Casimir bounds for Fe₈ as an open chain of 8

All 8 sites are Fe³⁺ (s = 5/2). H = Σ J Sᵢ·Sⱼ over 7 bonds (model values, cm⁻¹):
J = 60 on 1–2, 6–7
J = 10 on 2–3, 3–4, 4–5, 5–6, 7–8
Bound E₀, the lowest of its 1,679,616 energies, by splitting H into solvable pieces.

Bounds are rounded outwards (lower ones down, upper ones up). Gaps, the slack and its shares come from the printed numbers.

If H is a sum of pieces, E₀ is at least the sum of their lowest eigenvalues. S(A) sums the spins on the sites A, so S(A)² = Σ s(s+1) + 2Σ Sᵢ·Sⱼ. Two such spins of sizes a and b, coupled to c (written a ⊗ b → c), have S(A)·S(B) = [c(c+1) − a(a+1) − b(b+1)]/2.

Minimizing each bond, E₀ ≥ −2×60×(5/2)×(5/2 + 1) − 5×10×(5/2)×(5/2 + 1) = −1487.5. That would need S₂·S(1,3) = −2×8.75 = −17.5, below its minimum −15.

A star is a site with some of its neighbours. A linear program shares the couplings among stars:
  10 S₂·S(1,3) ≥ −10×(5/2)×(5 + 1) = −150
  10 S₄·S(3,5) ≥ −10×(5/2)×(5 + 1) = −150
  10 S₆·S(5,7) ≥ −10×(5/2)×(5 + 1) = −150
  10 S₇·S(6,8) ≥ −10×(5/2)×(5 + 1) = −150
  50 S₁·S₂ ≥ −50×(5/2)×(5/2 + 1) = −437.5
  40 S₆·S₇ ≥ −40×(5/2)×(5/2 + 1) = −350
Pairs in several pieces get their full J: 50 + 10 = 60 on 1–2; 40 + 2×10 = 60 on 6–7. So E₀ ≥ −150 − 150 − 150 − 150 − 437.5 − 350 = −1387.5.

Any state's mean energy bounds E₀ from above. A collinear state with 2, 4, 6, 8 down satisfies every bond and gives −2×375 − 5×62.5 = −1062.5. In a coupled state Sᵢ acts as gᵢS(A) (projection theorem), with g = 1 at first. Joining A to B adds the energy K times the product S(A)·S(B), where K = Σ J gᵢgⱼ over the bonds between them:
  Align S(3,5) to 5: g = 1/2.
  Align S(6,8) to 5: g = 1/2.
  S(6,8) with S₇, 5 ⊗ 5/2 → 5/2: product (8.75 − 30 − 8.75)/2 = −15, K = 60×(1/2) + 10×(1/2) = 35, energy −525; g scales by (30 − 15)/8.75 = 12/7 and −5/7.
  S₄ with S(6,7,8), 5/2 ⊗ 5/2 → 5: product (30 − 8.75 − 8.75)/2 = 6.25, K = 0, energy 0; g scales by 1/2 and 1/2.
  S₁ with S₂, 5/2 ⊗ 5/2 → 0: product (0 − 8.75 − 8.75)/2 = −8.75, K = 60, energy −525.
  S(3,5) with S(4,6,7,8), 5 ⊗ 5 → 0: product (0 − 30 − 30)/2 = −30, K = 2×10×(1/2)×(1/2) + 10×(3/7)×(1/2) = 50/7, energy −1500/7.
So E₀ ≤ −2×525 − 1500/7 = −8850/7, with S = 0.

method | certified E₀ | relative gap to −1316.5
7 bonds | ≥ −1487.5 | 13%
+ 6 stars | ≥ −1387.5 | 5.4%
+ mixtures of S(A)², S(B)², S(A)·S(B) (0.2 s) | ≥ −1387.5 | 5.4%
SDP, ⟨O†O⟩ ≥ 0 for O linear in the spins (28 moments, <0.1 s) | ≥ −1487.6 | 13%
SDP, O quadratic (434 moments, 0.1 s) | ≥ −1320.1 | 0.27%
collinear | ≤ −1062.5 | 19%
coupled | ≤ −1264.2 | 4.0%
matrix-product state (33 multiplets kept, S = 0, 0.5 s) | ≤ −1316.5 | 0

Uncertified ⟨Sᵢ·Sⱼ⟩ in the matrix-product state (coupled state in brackets): −8.46 (−8.75) on 1–2, −4.97 (0.00) on 2–3, −7.55 (−7.50) on 3–4, −7.18 (−7.50) on 4–5, −6.00 (−6.43) on 5–6, −8.17 (−7.50) on 6–7, −6.19 (−7.50) on 7–8. The last split's slack, −1316.5 + 1387.5 = 71, divides among its pieces by how far their means in that state (from unrounded correlations) exceed their minima:
piece | mean | minimum | share
40 S₆·S₇ | −327 | −350 | 32%
10 S₂·S(1,3) | −134.2 | −150 | 22%
50 S₁·S₂ | −422.8 | −437.5 | 21%
10 S₆·S(5,7) | −141.7 | −150 | 12%
10 S₇·S(6,8) | −143.6 | −150 | 9%
10 S₄·S(3,5) | −147.3 | −150 | 4%